A stack of four layers of electrons

Fermions with the Coulomb interaction fill parallel planes, each with density 1/(πr_s²) and a neutralizing background in that plane, with no tunnelling. In Hartree units, we bound the ground-state energy per particle, ε, for d = 1, 2 and 5.

Layer | Height z | Charge | r_s | Flavours | Principal masses
1 | 0 | −1 | 1.5 | 6 | 1, 4
2 | d | −1 | 2 | 6 | 5
3 | 2d | −1 | 2 | 4 | 0.5, 2.5
4 | 3d | −1 | 1.5 | 1 | 5

Bounds on ε are rounded outwards (lower ones down, upper ones up). Gaps and the trial's gain come from the printed numbers.

A layer with ν flavours has kinetic energy at least t = 1/(ν m r_s²), and its Fermi sea has the exchange energy −8/(3π√ν r_s), with m the masses' geometric mean and exchange reduced by the ellipse. From above, each layer is independently a sea, a polarized sea or a crystal (a polarized determinant of Gaussians on a triangular lattice). Let x be its share of the particles.

Layer | Share x | t | Exchange | Best state | Kinetic | Potential
1 | 16/50 | 0.03704 | −0.224 | polarized | 0.2222 | −0.5493
2 | 9/50 | 0.00833 | −0.173 | crystal | 0.0866 | −0.4871
3 | 9/50 | 0.05590 | −0.204 | polarized | 0.2236 | −0.4078
4 | 16/50 | 0.08889 | −0.566 | crystal | 0.1276 | −0.6289
So Σxt = 0.0519 and ε ≤ −0.370.

From below (Onsager, Lieb–Narnhofer), smear each charge of layer i, and its background, over a ball of radius Rᵢ, and let zᵢⱼ be the layers' distances. By Newton's theorem that can only lower repulsion. The smeared energy is positive, once the self-energies 3x/(5R) are added. A sheet's potential is −2πn|z|, so unsmearing the backgrounds costs xᵢ⟨|zᵢⱼ + h − h′| − zᵢⱼ⟩/r_s,j² for each ordered pair of layers, h and h′ being heights in their balls. Within a layer that's 18xR/(35r_s²). For hollow shells 3/5 and 18/35 become 1/2 and 2/3.

d = 1 | 1 | 2 | 3 | 4
R | 1.41 | 1.36 | 1.36 | 1.41
R/r_s | 0.94 | 0.68 | 0.68 | 0.94
self-energy | 0.1362 | 0.0794 | 0.0794 | 0.1362
own background | 0.1031 | 0.0315 | 0.0315 | 0.1031
The overlap 1–2 (1.41 + 1.36 > 1) costs 0.0174, 3–4 (1.36 + 1.41 > 1) costs 0.0174, 2–3 (1.36 + 1.36 > 1) costs 0.0092, 1–3 (1.41 + 1.36 > 2) costs 0.0004 and 2–4 (1.36 + 1.41 > 2) costs 0.0004. So ε ≥ 0.0519 − 0.4312 − 0.2692 − 0.0448, which certifies −0.694.

d = 2 | 1 | 2 | 3 | 4
R | 1.56 | 1.79 | 1.79 | 1.56
R/r_s | 1.0 | 0.90 | 0.90 | 1.0
self-energy | 0.1231 | 0.0603 | 0.0603 | 0.1231
own background | 0.1141 | 0.0414 | 0.0414 | 0.1141
The overlap 1–2 (1.56 + 1.79 > 2) costs 0.0026, 3–4 (1.79 + 1.56 > 2) costs 0.0026 and 2–3 (1.79 + 1.79 > 2) costs 0.0023. So ε ≥ 0.0519 − 0.3668 − 0.3110 − 0.0075, which certifies −0.634.

d = 5 | 1 | 2 | 3 | 4
R | 1.62 | 2.16 | 2.16 | 1.62
R/r_s | 1.1 | 1.1 | 1.1 | 1.1
self-energy | 0.1185 | 0.0500 | 0.0500 | 0.1185
own background | 0.1185 | 0.0500 | 0.0500 | 0.1185
No two layers' balls overlap. So ε ≥ 0.0519 − 0.3370 − 0.3370, which certifies −0.623.

ε ≥ | d = 1 | d = 2 | d = 5
equal shells | −0.727 (R = 1.1) | −0.662 (R = 1.31) | −0.655 (R = 1.42)
unequal shells | −0.727 | −0.660 | −0.649
unequal balls | −0.694 | −0.634 | −0.623
best gap/0.422, the trial's gain over Σxt | 77% | 63% | 60%